Raising a lower bound a few operators at a time: 5 electrons in 4 orbitals of the aminomethyl radical with the three bonds at N each 8° out of plane

The aminomethyl radical (CH₄N, SMILES [CH2]N), with the three bonds at N each 8° out of plane. Bond lengths in Å: C–N 1.39; N–H5 1.01. We keep 5 electrons in 4 atom-centred combinations of ROHF/6-31G orbitals of the doublet, and freeze the other 12. They are 1 = sp(N→H5), 2 = s(H5), 3 = p(C), 4 = p(N).

Let a_p and b_p remove an up and a down electron from orbital p, and E_pq = a_p†a_q + b_p†b_q. Then H = Σ h_pq E_pq + ½ Σ (pq|rs) (E_pq E_rs − δ_qr E_ps) is defined by these rounded integrals, with h_pq = h_qp and (pq|rs) = (qp|rs) = (rs|pq). Any others are set to zero. That can drop small repulsion integrals, apart from their mean field, which we add to h. With that and the rounding, this H is only a model of the active space. Energies are in millihartree.
h11 = −2772, h22 = −1891, h33 = −1561, h44 = −2398, h12 = −443, h13 = −3, h14 = 42, h23 = 11, h24 = 22, h34 = −131
(11|11) = 942, (11|22) = 526, (11|33) = 300, (11|44) = 672, (22|22) = 799, (22|33) = 226, (22|44) = 396, (33|33) = 583, (33|44) = 305, (44|44) = 666
(12|12) = 16, (14|14) = 68, (24|24) = 7, (34|34) = 3
(11|12) = −2, (11|13) = −5, (11|14) = −10, (11|23) = −3, (11|34) = 4, (22|12) = 31, (22|13) = −3, (22|14) = −6, (22|23) = −4, (22|24) = 12, (22|34) = 2, (33|12) = −2, (33|14) = 10, (44|12) = −12, (44|14) = −22, (44|23) = −2, (44|24) = −7, (44|34) = 8
(13|14) = −2, (14|24) = 5

E₀ is the lowest energy of this finite-basis H for 5 electrons with total spin 1/2. ⟨H⟩ is linear in the moments γ_pq = ⟨E_pq⟩ and Γ(pq|rs) = ⟨E_pq E_rs⟩ − δ_qr γ_ps, the spin-free one- and two-electron reduced density matrices (RDMs). As H is real, we can take the state to be real, with γ_pq = γ_qp and Γ(pq|rs) = Γ(rs|pq) = Γ(qp|sr). Minimizing ⟨H⟩ over all values of the moments that meet a chosen set of necessary conditions is a semidefinite program, and gives a lower bound (the variational 2-RDM method, or bootstrap).

Our operators are the excitations E_pq, the triplet excitations M_pq = √6 b_p†a_q, the singlet pairs S_pq = b_q a_p + b_p a_q, the triplet pairs T_pq = √6 a_q a_p, the hole pairs S† and T†, and c_p = √2 a_p and c†. The square roots only clear fractions. Averaging a state over all directions of its spin leaves γ and Γ unchanged, so we always do so, for trial states too. Then γ and Γ determine the averages of our operators' products. Normal ordering gives
⟨M_pq†M_rs⟩ = 3δ_pr γ_qs − Γ(qp|rs) − 2Γ(qs|rp)
⟨S_pq†S_rs⟩ = Γ(pr|qs) + Γ(ps|qr)
For holes, add 2δ_pq w_rs + 2δ_rs w_pq − δ_ps w_rq − δ_rq w_ps to each Γ(pq|rs), where w = δ − γ.

The N-representability conditions that we impose are:
- Sum rules, two for the number of electrons and one for the total spin: Σ γ_pp = 5, Σ_r Γ(pq|rr) = 4γ_pq and Σ Γ(pq|qp) = −4.
- Box bounds: 0 ≤ γ_pp ≤ 2, 0 ≤ Γ(pp|qq) ≤ 4, and any other γ is within ±1 and Γ within ±2.
- ⟨A†A⟩ ≥ 0 for each single operator A above.
- The square O†O has ⟨O†O⟩ ≥ 0 for every real combination O of the operators in a chosen basis, so that their moment matrix ⟨A†B⟩ is positive semidefinite. It has a block for each type of operator, and the constant 1 counts as type E. Complete blocks give the P (S, T), Q (S†, T†) and G (E, M) conditions.

This H is small enough to diagonalize, so we do that first. To make a trial state, we take the main kets of the exact lowest state, and optimize and round their amplitudes. This trial state, which we don't normalize, gives an upper bound. In its kets, pq creates the singlet pair a_p†b_q† + a_q†b_p†, pp creates a_p†b_p†, and a lone p creates a_p†.
ψ = 100|11 44 3⟩ + 93|12 44 3⟩ + 59|22 44 3⟩ − 46|11 33 4⟩ − 39|12 33 4⟩ − 21|22 33 4⟩ − 3|11 22 3⟩ − 3|33 44 1⟩ − 3|33 44 2⟩ − 2|14 33 2⟩ + |14 22 3⟩
Its energy is U ≈ −7459.929, and its correlation energy, counted from the determinant of its most occupied natural orbitals, is 16.8. The orbitals hold 1.23, 0.77, 1.15 and 1.85 electrons. By the gap we mean U minus the lower bound, and by a gain or loss a rise or fall of the lower bound. We also solve with complete blocks beforehand, and use that bound and E₀ to judge our progress and decide when to stop.

We start with these operators in the basis:
Complete blocks: E, S, T, T†
The bound is then −7469.48.

At each step we look for single operators or small groups that would rule out the current minimizer, and shortlist them, mainly by cheap estimates that use ψ. We try each candidate by solving again, and keep the one that raises the bound most per operator. Those that we show or work through are picked afterwards: the winner, and a sample that favours large gains and violations. Choices are made before rounding, and ties or very near ties are broken arbitrarily. Gains, losses and computed bounds follow from the rounded gaps, so a very small gain or loss shows as zero. Moments, matrix entries, weights and other diagnostics are each rounded from unrounded values, so they can disagree in the last digits, or show as zero when small. Numbers are computed in floating point unless they are called proved. Proved bounds are rounded outwards, and the windows between them come from the printed numbers, as do percentages. By the minimizer we mean the optimal moments, taken near their analytic centre if they aren't unique.

The dual solution is a certificate: it writes ⟨H⟩ as the bound plus nonnegative terms, such as weighted squares. A term's slack is its value in ψ, so the slacks add up to the gap and show where the bound, or ψ, falls short. In a tight certificate, an operator's square can therefore have a large weight only if the operator nearly annihilates ψ. A certificate's split into squares isn't unique, so squares that we quote in different places can come from different splits. In tables, O combines the new operators, and perhaps some already in the basis, so that its square has a negative average at the minimizer.

Step 1. The gap is 9.55. We try 22 candidates, and show 6.
Slack in each block or other part of the certificate, leaving out any that rounds to zero: E 6.7, S 2.7, T 0.2.
Terms with most slack, taking at most one from each block: the square of E11 + 0.6 E22 + 0.48 E21 − 2.37 + … with weight 114 has 2.9; the square of S12 − 0.94 S22 − 0.47 S11 + 0.46 S23 + … with weight 52 has 1.1.
The off-diagonal moments that lower the minimizer's energy most, relative to ψ, are Γ(14|14) = −0.029 (−0.010 in ψ; coefficient 68 in ⟨H⟩, counting every term with this moment), Γ(12|12) = 0.32 (0.38 in ψ; coefficient 16 in ⟨H⟩), Γ(12|22) = 0.332 (0.347 in ψ; coefficient 62 in ⟨H⟩) and Γ(14|41) = −1.146 (−1.133 in ψ; coefficient 68 in ⟨H⟩).
add | O | ⟨O†O⟩ | in ψ | gain
M11, M12 | M12 − 0.6 M11 | −0.11 | 0.003 | 5.10
M11, M12, M21 | M12 − 0.9 M11 − 0.3 M21 | −0.19 | 0.006 | 5.78
S11†, S12† | S11† + 0.6 S12† | −0.049 | 0.0021 | 3.60
S11†, S12†, S22† | S12† + 0.9 S11† + 0.5 S22† | −0.14 | 0.013 | 5.94
S13†, S24† | S24† − 0.6 S13† | −0.012 | 0.0035 | 0.33
S23†, S24† | S24† + 0.5 S23† | −0.0092 | 0.0013 | 0.45
We keep M11 and M12. The operator M11 − 1.3 M12 takes an electron from the antibonding combination of sp(N→H5) and s(H5), φ1 − 1.3φ2 (where φ_p is orbital p), which holds only 0.018 electrons. So its square averages to only 0.064 in ψ, against 1.7 for M11 alone. The new certificate has M11 in the square of M12 − 0.61 M11, with weight 96, and its cross terms with M11 supply −355 of the coefficient −886 of γ12 in ⟨H⟩.

Step 2. The gap is 4.45. We try 22 candidates, and show 7.
Slack by part: single operators 0.04, E 3.11, M 0.23, S 1.01, T† 0.06.
Off the diagonal, the energy is lowered most by γ34 = 0.364 (0.356 in ψ; coefficient −262 in ⟨H⟩), Γ(14|14) = −0.026 (−0.010 in ψ; coefficient 68 in ⟨H⟩), Γ(14|41) = −1.147 (−1.133 in ψ; coefficient 68 in ⟨H⟩) and γ23 = −0.020 (0.012 in ψ; coefficient 22 in ⟨H⟩).
The minimizer has Γ(11|22) = 0.565 (0.558 in ψ) and Γ(12|31) = 0.06 (0.01 in ψ; coefficient 0 in ⟨H⟩). For A = M12, B = M11 and C = M23,
⟨A†A⟩ = 3γ22 − 2Γ(11|22) − Γ(12|21) = 0.6382
⟨A†B⟩ = 3γ12 − 3Γ(11|12) = 1.0391, ⟨B†B⟩ = 3γ11 − 3Γ(11|11) = 1.6918
⟨A†C⟩ = −3Γ(12|32) = 0.033, ⟨B†C⟩ = −Γ(11|23) − 2Γ(12|31) = −0.073, ⟨C†C⟩ = 3γ33 − 2Γ(22|33) − Γ(23|32) = 2.17
So O = A − 0.6B − 0.04C has ⟨O†O⟩ = −0.0023, against 0.0061 in ψ.
Adding M23 gains 0.12.
Other candidates:
add | O | ⟨O†O⟩ | in ψ | gain
M21 | M11 − 0.8 M12 + 0.5 M21 | −0.019 | 0.0047 | 0.68
M21, M34 | M11 − 0.8 M12 + 0.5 M21 + 0.1 M34 | −0.033 | 0.023 | 1.24
M34 | M12 − 0.6 M11 − 0.06 M34 | −0.0083 | 0.0092 | 0.55
S11†, S12†, S33† | S33† + 0.9 S11† + 0.5 S12† | −0.16 | 0.005 | 0.37
S12†, S22† | S12† + 0.9 S22† | −0.011 | 0.0027 | 0.37
S12†, S22†, S33† | S33† + 0.8 S12† + 0.7 S22† | −0.12 | 0.003 | 0.53
We keep M21, which moves an electron from sp(N→H5) to s(H5) and flips its spin. The operator M21 + 1.3 M11 puts an electron into the bonding combination of s(H5) and sp(N→H5), φ2 + 1.3φ1, which already holds 1.98 electrons. So its square averages to only 0.078 in ψ, against 2.0 for M21 alone. The new certificate has M21 in the square of M12 − 0.98 M11 − 0.34 M21, with weight 58.

Step 3. The gap is 3.77. We try 23 candidates, and show 8.
Terms with most slack: the square of E41 + 0.51 E14 − 0.48 E13 + 0.73 + … with weight 63 has 1.4; the square of S23 − 0.8 S13 + 0.36 S12 + 0.32 S14 + … with weight 25 has 0.7.
(a) The minimizer has Γ(13|23) = −0.027 (0.000 in ψ; coefficient 0 in ⟨H⟩) and γ33 = 1.160 (1.151 in ψ). For A = S33†, B = S12† and C = S22†,
⟨A†A⟩ = 4 − 4γ33 + 2Γ(33|33) = 0
⟨A†B⟩ = 2Γ(13|23) = −0.055, ⟨B†B⟩ = 2 − γ11 − γ22 + Γ(11|22) + Γ(12|21) = 1.12
⟨A†C⟩ = 2Γ(23|23) = −0.02, ⟨B†C⟩ = −2γ12 + 2Γ(12|22) = −1.22, ⟨C†C⟩ = 4 − 4γ22 + 2Γ(22|22) = 1.33
So O = A + 0.8B + 0.7C has ⟨O†O⟩ = −0.11, against 0.003 in ψ.
Adding S12†, S22† and S33† gains 0.19.
(b) The minimizer has Γ(11|22) = 0.563 (0.558 in ψ) and Γ(13|42) = −0.201 (−0.167 in ψ; coefficient 0 in ⟨H⟩). For A = M12, B = M11 and C = M34,
⟨A†A⟩ = 3γ22 − 2Γ(11|22) − Γ(12|21) = 0.6382
⟨A†B⟩ = 3γ12 − 3Γ(11|12) = 1.0358, ⟨B†B⟩ = 3γ11 − 3Γ(11|11) = 1.687
⟨A†C⟩ = −Γ(12|43) − 2Γ(13|42) = 0.091, ⟨B†C⟩ = −Γ(11|34) − 2Γ(13|41) = −0.074, ⟨C†C⟩ = 3γ44 − 2Γ(33|44) − Γ(34|43) = 2.52
So O = A − 0.6B − 0.05C has ⟨O†O⟩ = −0.0047, against 0.0069 in ψ.
Adding M34 gains 0.56.
(c) The minimizer has Γ(11|44) = 2.236 (2.254 in ψ) and Γ(14|41) = −1.148 (−1.133 in ψ; coefficient 68 in ⟨H⟩). For A = S14† and B = S24†,
⟨A†A⟩ = 2 − γ11 − γ44 + Γ(11|44) + Γ(14|41) = 0.022
⟨A†B⟩ = −γ12 + Γ(12|44) + Γ(14|42) = −0.073, ⟨B†B⟩ = 2 − γ22 − γ44 + Γ(22|44) + Γ(24|42) = 0.138
So O = A + 0.5B has ⟨O†O⟩ = −0.017, against 0.0041 in ψ.
Adding S14† and S24† gains 0.30.
Gains from other candidates: M13 → 0.07; M22 → 0.13; M44 → 0.34; S11†, S12† and S33† → 0.23; S22† and S44† → 0.47.
We keep M34, which moves an electron from p(N) to p(C) and flips its spin.

Step 4. The gap is 3.21. We try 23 candidates, and show 9.
(a) The minimizer has Γ(13|42) = −0.185 (−0.167 in ψ; coefficient 0 in ⟨H⟩) and Γ(12|44) = 1.758 (1.772 in ψ; coefficient −24 in ⟨H⟩). For A = M12, B = M44, C = M11 and D = M34,
⟨A†A⟩ = 3γ22 − 2Γ(11|22) − Γ(12|21) = 0.643
⟨A†B⟩ = −Γ(12|44) − 2Γ(14|42) = 0.0030, ⟨B†B⟩ = 3γ44 − 3Γ(44|44) = 0.477
⟨A†C⟩ = 3γ12 − 3Γ(11|12) = 1.036, ⟨B†C⟩ = −Γ(11|44) − 2Γ(14|41) = 0.040, ⟨C†C⟩ = 3γ11 − 3Γ(11|11) = 1.681
⟨A†D⟩ = −Γ(12|43) − 2Γ(13|42) = 0.058, ⟨B†D⟩ = −3Γ(34|44) = −1.083, ⟨C†D⟩ = −Γ(11|34) − 2Γ(13|41) = −0.049, ⟨D†D⟩ = 3γ44 − 2Γ(33|44) − Γ(34|43) = 2.523
So O = A − 0.8B − 0.6C − 0.4D has ⟨O†O⟩ = −0.016, against 0.013 in ψ.
Adding M44 gains 0.40.
(b) The minimizer has Γ(44|44) = 1.682 (1.699 in ψ) and Γ(14|14) = −0.041 (−0.010 in ψ; coefficient 68 in ⟨H⟩). For A = S44† and B = S11†,
⟨A†A⟩ = 4 − 4γ44 + 2Γ(44|44) = 0
⟨A†B⟩ = 2Γ(14|14) = −0.082, ⟨B†B⟩ = 4 − 4γ11 + 2Γ(11|11) = 0.43
So O = A + 0.2B has ⟨O†O⟩ = −0.016, against 0.011 in ψ.
Adding S11† and S44† gains 0.89.
(c) The minimizer has γ33 = 1.158 (1.151 in ψ) and Γ(13|13) = −0.04 (0.00 in ψ; coefficient 0 in ⟨H⟩). For A = S33† and B = S11†,
⟨A†A⟩ = 4 − 4γ33 + 2Γ(33|33) = 0
⟨A†B⟩ = 2Γ(13|13) = −0.070, ⟨B†B⟩ = 4 − 4γ11 + 2Γ(11|11) = 0.43
So O = A + 0.2B has ⟨O†O⟩ = −0.011, against 0.017 in ψ.
Adding S11† and S33† gains 0.32.
Gains from other candidates: M22 → 0.14; M24, M41 and M42 → 0.43; M41 and M42 → 0.09; S11†, S12† and S33† → 0.41; S12†, S22† and S33† → 0.37; S22† and S44† → 0.58.
We keep S11† and S44†. The new certificate has S11† in the square of S44† + 0.13 S11†, with weight 98, and its cross terms with S11† supply 49 of the coefficient 68 of Γ(14|14) in ⟨H⟩.

Step 5. The gap is 2.320. We try 24 candidates, and show 7.
Slack by part: single operators 0.02, E 1.16, M 0.33, S 0.28, S† 0.28, T 0.02, T† 0.23.
The minimizer has Γ(13|13) = −0.029 (0.000 in ψ; coefficient 0 in ⟨H⟩) and Γ(13|23) = −0.033 (0.000 in ψ; coefficient 0 in ⟨H⟩). For A = S33†, B = S11† and C = S12†,
⟨A†A⟩ = 4 − 4γ33 + 2Γ(33|33) = 0
⟨A†B⟩ = 2Γ(13|13) = −0.06, ⟨B†B⟩ = 4 − 4γ11 + 2Γ(11|11) = 0.43
⟨A†C⟩ = 2Γ(13|23) = −0.07, ⟨B†C⟩ = −2γ12 + 2Γ(11|12) = −0.69, ⟨C†C⟩ = 2 − γ11 − γ22 + Γ(11|22) + Γ(12|21) = 1.12
So O = A + 0.8B + 0.5C has ⟨O†O⟩ = −0.16, against 0.001 in ψ.
Adding S12† and S33† gains 0.357, and separately they gain 0.298 and 0.173.
Other candidates:
add | O | ⟨O†O⟩ | in ψ | gain
M44 | M44 − 0.9 M12 − 0.5 M21 + 0.4 M34 | −0.023 | 0.014 | 0.166
S12† | S44† + 0.9 S11† + 0.5 S12† | −0.034 | 0.0019 | 0.298
S12†, S22†, S33† | S33† + 0.7 S12† + 0.6 S22† | −0.12 | 0.003 | 0.443
S13† | S44† + 0.1 S11† + 0.1 S13† | −0.0045 | 0.0044 | 0.122
S14† | S44† − 0.5 S14† + 0.1 S11† | −0.0093 | 0.013 | 0.137
S22†, S33† | S33† + 0.8 S11† − 0.4 S22† | −0.067 | 0.0068 | 0.196
We keep S12†, which puts a singlet pair into sp(N→H5) and s(H5). The operator S12† + 1.3 S11† puts an electron into the bonding combination of s(H5) and sp(N→H5), φ2 + 1.3φ1, which already holds 1.98 electrons. So its square averages to only 0.043 in ψ, against 1.1 for S12† alone. The new certificate has S12† in the square of S44† + 0.23 S11† + 0.08 S12†, with weight 87.

Step 6. The gap is 2.022. We try 23 candidates, and show 9.
(a) The minimizer has Γ(12|22) = 0.3450 (0.3467 in ψ; coefficient 62 in ⟨H⟩). For A = M22, B = M21 and C = M34,
⟨A†A⟩ = 3γ22 − 3Γ(22|22) = 1.6690
⟨A†B⟩ = 3γ12 − 3Γ(12|22) = 1.8302, ⟨B†B⟩ = 3γ11 − 2Γ(11|22) − Γ(12|21) = 2.0066
⟨A†C⟩ = −Γ(22|34) − 2Γ(23|42) = 0.048, ⟨B†C⟩ = −Γ(12|34) − 2Γ(14|32) = −0.044, ⟨C†C⟩ = 3γ44 − 2Γ(33|44) − Γ(34|43) = 2.53
So O = A − 0.9B − 0.03C has ⟨O†O⟩ = −0.0030, against 0.0050 in ψ.
Adding M22 gains 0.020.
(b) The minimizer has Γ(13|43) = 0.009 (0.000 in ψ; coefficient 0 in ⟨H⟩) and γ33 = 1.157 (1.151 in ψ). For A = S14†, B = S33† and C = S24†,
⟨A†A⟩ = 2 − γ11 − γ44 + Γ(11|44) + Γ(14|41) = 0.029
⟨A†B⟩ = 2Γ(13|43) = 0.018, ⟨B†B⟩ = 4 − 4γ33 + 2Γ(33|33) = 0
⟨A†C⟩ = −γ12 + Γ(12|44) + Γ(14|42) = −0.076, ⟨B†C⟩ = 2Γ(23|43) = −0.006, ⟨C†C⟩ = 2 − γ22 − γ44 + Γ(22|44) + Γ(24|42) = 0.13
So O = A − 0.7B + 0.5C has ⟨O†O⟩ = −0.036, against 0.0041 in ψ.
Adding S14†, S24† and S33† gains 0.675, and separately they gain 0.174, 0.036 and 0.059.
(c) The minimizer has γ33 = 1.157 (1.151 in ψ) and Γ(44|44) = 1.687 (1.699 in ψ). For A = S33† and B = S44†,
⟨A†A⟩ = 4 − 4γ33 + 2Γ(33|33) = 0
⟨A†B⟩ = 2Γ(34|34) = −0.0051, ⟨B†B⟩ = 4 − 4γ44 + 2Γ(44|44) = 0.005
So O = A + 0.6B has ⟨O†O⟩ = −0.0043, against 0.00036 in ψ.
Adding S33† gains 0.059.
Gains from other candidates: M13 → 0.064; M44 → 0.191; S14† → 0.174; S22† → 0.029; S23† → 0.098; S24† → 0.036.
We keep S14†, S24† and S33†. The operator S24† + 1.3 S14† puts an electron into the bonding combination of s(H5) and sp(N→H5), φ2 + 1.3φ1, which already holds 1.98 electrons. So its square averages to only 0.0054 in ψ, against 0.10 for S24† alone. The new certificate has S24† in the square of S14† + 0.54 S24† − 0.4 S44† + 0.19 S33† + …, with weight 29, and its cross terms with S24† supply 25 of the coefficient 44 of γ24 in ⟨H⟩.

Step 7. The gap is 1.347. We try 18 candidates, and show 8.
Slack by part: single operators 0.02, E 0.48, M 0.29, S 0.10, S† 0.19, T† 0.27.
Off the diagonal, the energy is lowered most by γ34 = 0.360 (0.356 in ψ; coefficient −262 in ⟨H⟩), γ24 = −0.025 (−0.010 in ψ; coefficient 44 in ⟨H⟩), Γ(14|14) = −0.019 (−0.010 in ψ; coefficient 68 in ⟨H⟩) and Γ(14|44) = 0.008 (−0.003 in ψ; coefficient −44 in ⟨H⟩).
add | O | ⟨O†O⟩ | in ψ | gain
M13 | M11 − 0.9 M12 + 0.4 M21 + 0.04 M34 − 0.02 M13 | −0.00056 | 0.0030 | 0.023
M24 | M11 − 0.93 M12 + 0.38 M21 + 0.04 M34 + 0.02 M24 | −0.0013 | 0.0028 | 0.066
M33, M43 | M43 − 0.8 M11 − 0.73 M21 + 0.45 M33 | −0.022 | 0.011 | 0.143
M41 | M11 − 0.77 M12 + 0.48 M21 + 0.04 M34 − 0.04 M41 | −0.00040 | 0.0026 | 0.024
M44 | M12 − 0.9 M44 − 0.6 M11 − 0.4 M34 | −0.0059 | 0.0070 | 0.212
S13† | S33† − 0.7 S24† + 0.5 S13† | −0.0034 | 0.0057 | 0.060
S22† | S44† + 0.7 S12† + 0.7 S22† | −0.017 | 0.0041 | 0.051
S23† | S33† − 0.8 S24† − 0.4 S23† | −0.0040 | 0.00082 | 0.085
We keep M44, which flips the spin in p(N). The operator M44 + 0.4 M34 puts an electron into the combination of orbitals φ4 + 0.4φ3, which already holds 2.00 electrons. So its square averages to only 0.0043 in ψ, against 0.45 for M44 alone. The new certificate has M44 in the square of M11 − 0.82 M12 + 0.45 M21 + 0.25 M44 + 0.14 M34, with weight 93.

Step 8. The gap is 1.135. We try 21 candidates.
Terms with most slack: the square of E11 + 0.65 E22 + 0.56 E44 − 2.75 + … with weight 146 has 0.20; the square of M11 − 0.82 M12 + 0.45 M21 + 0.25 M44 + … with weight 93 has 0.19; the square of T34† + 0.59 T12† + 0.08 T13† + 0.08 T23† + … with weight 66 has 0.16.
As a check, we then solve for each operator not yet in block M, with these gains: M13 → 0.027; M14 → 0.016; M22 → 0.021; M23 → 0.025; M24 → 0.018; M31 → 0.048; M32 → 0.023; M33 → 0.027; M41 → 0.032; M42 → 0.039; M43 → 0.022.
And for each not yet in block S†: S13† → 0.028; S22† → 0.036; S23† → 0.028; S34† → 0.090.
The best of these is also the best of our candidates. We keep S34†, which puts a singlet pair into p(C) and p(N). The new certificate has S34† in the square of S34† + 0.26 S44† + 0.16 S33† − 0.04 S11† + …, with weight 70, and its cross terms with S34† supply −118 of the coefficient −262 of γ34 in ⟨H⟩.

Step 9. The gap is 1.045. We try 17 candidates, and show 8.
(a) The minimizer has Γ(24|42) = −0.702 (−0.715 in ψ; coefficient 7 in ⟨H⟩) and Γ(22|22) = 0.2181 (0.2169 in ψ). For A = M22, B = M21, C = M12 and D = M44,
⟨A†A⟩ = 3γ22 − 3Γ(22|22) = 1.66804
⟨A†B⟩ = 3γ12 − 3Γ(12|22) = 1.82982, ⟨B†B⟩ = 3γ11 − 2Γ(11|22) − Γ(12|21) = 2.0102
⟨A†C⟩ = −3Γ(12|22) = −1.0378, ⟨B†C⟩ = −3Γ(12|12) = −1.1361, ⟨C†C⟩ = 3γ22 − 2Γ(11|22) − Γ(12|21) = 0.6525
⟨A†D⟩ = −Γ(22|44) − 2Γ(24|42) = −0.0362, ⟨B†D⟩ = −Γ(12|44) − 2Γ(14|42) = −0.009, ⟨C†D⟩ = −Γ(12|44) − 2Γ(14|42) = −0.009, ⟨D†D⟩ = 3γ44 − 3Γ(44|44) = 0.46
So O = A − 0.66B + 0.44C + 0.07D has ⟨O†O⟩ = −0.0013, against 0.0021 in ψ.
Adding M22 gains 0.035.
(b) The minimizer has Γ(23|23) = 0.007 (0.000 in ψ; coefficient 0 in ⟨H⟩). For A = S33†, B = S12† and C = S22†,
⟨A†A⟩ = 4 − 4γ33 + 2Γ(33|33) = 0.000
⟨A†B⟩ = 2Γ(13|23) = −0.0074, ⟨B†B⟩ = 2 − γ11 − γ22 + Γ(11|22) + Γ(12|21) = 1.111
⟨A†C⟩ = 2Γ(23|23) = 0.0149, ⟨B†C⟩ = −2γ12 + 2Γ(12|22) = −1.220, ⟨C†C⟩ = 4 − 4γ22 + 2Γ(22|22) = 1.340
So O = A − 0.7B − 0.67C has ⟨O†O⟩ = −0.0081, against 0.0026 in ψ.
Adding S22† gains 0.063.
Gains from other candidates: M32 → 0.031; M33 → 0.065; M41 → 0.039; M43 → 0.059; S13† → 0.049; S23† → 0.021.
We keep M33, which flips the spin in p(C).

Step 10. The gap is 0.980. We try 19 candidates, and show 7.
(a) The minimizer has Γ(23|23) = 0.005 (0.000 in ψ; coefficient 0 in ⟨H⟩). For A = S33†, B = S12† and C = S22†,
⟨A†A⟩ = 4 − 4γ33 + 2Γ(33|33) = 0.0002
⟨A†B⟩ = 2Γ(13|23) = −0.0063, ⟨B†B⟩ = 2 − γ11 − γ22 + Γ(11|22) + Γ(12|21) = 1.110
⟨A†C⟩ = 2Γ(23|23) = 0.0109, ⟨B†C⟩ = −2γ12 + 2Γ(12|22) = −1.2197, ⟨C†C⟩ = 4 − 4γ22 + 2Γ(22|22) = 1.341
So O = A − 0.7B − 0.65C has ⟨O†O⟩ = −0.0046, against 0.0014 in ψ.
Adding S22† gains 0.059.
(b) The minimizer has γ13 = 0.032 (0.017 in ψ; coefficient −6 in ⟨H⟩). For A = S14†, B = S33† and C = S13†,
⟨A†A⟩ = 2 − γ11 − γ44 + Γ(11|44) + Γ(14|41) = 0.0384
⟨A†B⟩ = 2Γ(13|43) = 0.0022, ⟨B†B⟩ = 4 − 4γ33 + 2Γ(33|33) = 0.0002
⟨A†C⟩ = −γ34 + Γ(11|34) + Γ(13|41) = −0.1126, ⟨B†C⟩ = −2γ13 + 2Γ(13|33) = −0.0107, ⟨C†C⟩ = 2 − γ11 − γ33 + Γ(11|33) + Γ(13|31) = 0.325
So O = A + 0.9B + 0.4C has ⟨O†O⟩ = −0.0033, against 0.00043 in ψ.
Adding S13† gains 0.105.
Gains from other candidates: M22, M31 and M32 → 0.075; M23 → 0.019; M31 → 0.059; S13†, S22† and S23† → 0.190; S23† → 0.037.
We keep S13†, which puts a singlet pair into sp(N→H5) and p(C). To see why S14† and S13† go together, note that S14†|12 33 4⟩ = S13†|12 44 3⟩ and S14†|14 33 2⟩ = −2 S13†|12 44 3⟩. In ψ, |12 33 4⟩, |14 33 2⟩ and |12 44 3⟩ have amplitudes −39, −2 and 93, so they cancel in S14† + 0.38 S13†. Its square averages to 0.00017 in ψ, against 0.046 for S14† alone. The new certificate has S13† in the square of S14† + 0.26 S13† − 0.22 S34† + 0.18 S11† + …, with weight 98, and its cross terms with S13† supply −51 of the coefficient −262 of γ34 in ⟨H⟩.

Step 11. The gap is 0.875. We try 12 candidates, and show 7.
(a) The minimizer has Γ(23|23) = 0.006 (0.000 in ψ; coefficient 0 in ⟨H⟩). For A = S33†, B = S12† and C = S22†,
⟨A†A⟩ = 4 − 4γ33 + 2Γ(33|33) = 0.000
⟨A†B⟩ = 2Γ(13|23) = −0.0052, ⟨B†B⟩ = 2 − γ11 − γ22 + Γ(11|22) + Γ(12|21) = 1.111
⟨A†C⟩ = 2Γ(23|23) = 0.0129, ⟨B†C⟩ = −2γ12 + 2Γ(12|22) = −1.2204, ⟨C†C⟩ = 4 − 4γ22 + 2Γ(22|22) = 1.341
So O = A − 0.8B − 0.7C has ⟨O†O⟩ = −0.0085, against 0.0027 in ψ.
Adding S22† gains 0.072.
(b) The minimizer has Γ(22|22) = 0.2182 (0.2169 in ψ) and Γ(24|42) = −0.706 (−0.715 in ψ; coefficient 7 in ⟨H⟩). For A = M22, B = M21, C = M12 and D = M44,
⟨A†A⟩ = 3γ22 − 3Γ(22|22) = 1.6670
⟨A†B⟩ = 3γ12 − 3Γ(12|22) = 1.83063, ⟨B†B⟩ = 3γ11 − 2Γ(11|22) − Γ(12|21) = 2.0114
⟨A†C⟩ = −3Γ(12|22) = −1.0377, ⟨B†C⟩ = −3Γ(12|12) = −1.1365, ⟨C†C⟩ = 3γ22 − 2Γ(11|22) − Γ(12|21) = 0.6532
⟨A†D⟩ = −Γ(22|44) − 2Γ(24|42) = −0.028, ⟨B†D⟩ = −Γ(12|44) − 2Γ(14|42) = −0.006, ⟨C†D⟩ = −Γ(12|44) − 2Γ(14|42) = −0.006, ⟨D†D⟩ = 3γ44 − 3Γ(44|44) = 0.46
So O = A − 0.71B + 0.35C + 0.05D has ⟨O†O⟩ = −0.0015, against 0.0018 in ψ.
Adding M22 gains 0.031.
Gains from other candidates: M14 → 0.010; M24 → 0.010; M31 → 0.047; M32 → 0.040; M42 → 0.036.
We keep S22†, which puts a singlet pair into s(H5). Note that S12†|12 44 3⟩ = −S22†|11 44 3⟩. These kets have amplitudes 93 and 100 in ψ, so they cancel in S12† + 0.93 S22†. Its square averages to 0.003 in ψ, against 1.1 for S12† alone. The new certificate has S22† in the square of S12† + 0.88 S11† + 0.42 S22† − 0.15 S33† + …, with weight 27, and its cross terms with S22† supply 45 of the coefficient 62 of Γ(12|22) in ⟨H⟩.

With 15 operators added, the bound is −7460.732 and the gap is 0.803. We stop here, because little is left to gain in this way.

Gains from completing one block: M → 0.276; S† → 0.013.
Completing every block, which gives all of P, Q and G, would leave a gap of 0.515. Adding the T1 and T2 conditions as well, ⟨O†O + OO†⟩ ≥ 0 for every cubic O, would leave 0.181.

A cheaper search takes the candidate with the highest score per operator at each step, without trying the others. Let −v be the lowest eigenvalue that the candidate's block would have at the minimizer, and s the average in ψ of that eigenvector's square. To offset the factors √6, we divide the violations in blocks M, T and T† by 3 before comparing them. From the same start, each score picks up to 13 operators, and stops sooner if it finds no candidate that fits. These are its picks, and the gap after each:
By the violation v: S11†, S12†, S22† and S33† → 3.46; S44† → 2.979; S14† → 2.919; S24† → 2.000; S34† → 1.928; S13† and S23† → 1.361; M11, M12 and M34 → 1.168.
By the relative violation v/(v + s): S33† and S34† → 9.30; S44† → 8.96; S12† → 8.90; S11† → 5.18; S22† → 2.918; S24† → 2.908; S14† → 1.928; S13† → 1.517; S23† → 1.361; M11 and M22 → 1.318; M41 → 1.260.
By their product v²/(v + s): S11†, S12†, S22† and S33† → 3.46; S44† → 2.979; S14† and S24† → 2.000; S34† → 1.928; S13† → 1.517; S23† → 1.361; M11, M12 and M34 → 1.168.
The search above left 0.980 after 13 operators.

The sum-of-squares certificate for the conditions that we chose, rounded to rational numbers and verified in exact arithmetic, proves E₀ ≥ −7460.733. These are some of its main squares:
weight | operator | slack
303 | E11 − 0.73 E12 + 0.42 E21 − 1.03 + … | 0.06
67 | M11 − 0.78 M12 + 0.47 M21 + 0.38 M44 + … | 0.14
48 | T14† + 0.65 T13† − 0.39 T24† + 0.03 T23† | 0.004
44 | E22 + 0.55 E12 − 0.31 E21 − 1.24 + … | 0.02
27 | S12† + 0.88 S11† + 0.42 S22† − 0.11 S24† + … | 0.003
22 | S12 − 0.85 S22 − 0.43 S11 + 0.04 S23 + … | 0.02

With the trial state, we have proved −7460.733 ≤ E₀ ≤ −7459.929, a window of 0.804, or 4.8% of ψ's correlation energy. Our earlier diagonalization gave E₀ ≈ −7460.110, so the lower bound is off by 0.623 and the upper by 0.181.